Sums of squares for a spin-½ chain with XX, XZ and Z terms

Each site n ∈ ℤ has a spin ½, with Pauli matrices Xₙ, Yₙ, Zₙ, and

H = Σₙ [XₙXₙ₊₁ + 1.5 XₙZₙ₊₁ + 0.25 Zₙ].

Bound the ground-state energy per site, e, by writing H as a constant plus squares.

Bounds are rounded outwards (lower ones down, upper ones up), but values after ≈ are rounded to the nearest. Gaps come from the printed numbers.

Term by term, e ≥ −2.75. Anticommuting terms do better, with a term shared among its translates where that helps: (0.75X₁Z₂ + X₂X₃ + 0.75X₂Z₃)² = 2.125, which leaves 0.25Z₁, so e ≥ −0.25 − √2.125 ≥ −1.708.

A square A†A has a nonnegative mean, and a Pauli string's lies in [−1, 1]. Write ≃ for equality once summed over translates.
A = 12 + Z₂ + 6X₁Z₂ + 8X₂X₃ + 6X₂Z₃ − X₁X₂Z₃ + X₂X₃Z₄ has A†A = 283 + 24Z₂ + 16Z₄ + 144X₁Z₂ + 192X₂X₃ + 144X₂Z₃ − 24X₁X₂Z₃ + 24X₂X₃Z₄ ≃ 283 + 40Z₁ + 192X₁X₂ + 288X₁Z₂.
The summand of H is then ≃ (1/192) A†A − 283/192 + (1/24) Z₁, so e ≥ −283/192 − 1/24 = −97/64 ≈ −1.5156.

Matrix-product states of bond dimension χ give e ≤ −1.4489 (χ = 2) and −1.4490 (χ = 4 to 32). The best product state found has −1.4136, which puts the correlation energy at about 0.0354. Gaps to −1.4490 below are fractions of that.

A semidefinite program finds the best squares built from all strings, of limited length, in a window of sites, with leftover terms of H bounded by their size:

most factors | most sites spanned | window | strings | e ≥ | gap | time
1 | 1 | 4 | 13 | −1.816 | 10× | 0.01 s
1 | 1 | 12 | 37 | −1.815 | 10× | 0.02 s
2 | 2 | 4 | 40 | −1.477 | 79% | 0.02 s
2 | 2 | 10 | 112 | −1.463 | 40% | 0.3 s
2 | 3 | 6 | 100 | −1.4577 | 25% | 0.2 s
3 | 3 | 4 | 112 | −1.477 | 79% | 0.1 s
3 | 3 | 6 | 208 | −1.4530 | 11% | 2 s
2 | 3 | 10 | 184 | −1.4558 | 19% | 2 s

So −1.4530 ≤ e ≤ −1.4490. The lower bound comes from the row (3, 3, 6), by a separate certificate that is not printed. The row (2, 3, 6) falls from −1.4577 to −1.462 when the squares may not use Xₙ anywhere, −1.462 without Zₙ, −1.460 without XₙYₙ₊₁, −1.4590 without XₙXₙ₊₁, −1.4590 without Yₙ, −1.4585 without ZₙXₙ₊₁, −1.4585 without XₙZₙ₊₁ and −1.4581 without the identity. Other strings, which it uses no more than these, were not tested.

uncertified mean | best row's optimum | trial state
XₙXₙ₊₁ | −0.696 | −0.706
XₙZₙ₊₁ | −0.480 | −0.471
Zₙ | −0.148 | −0.148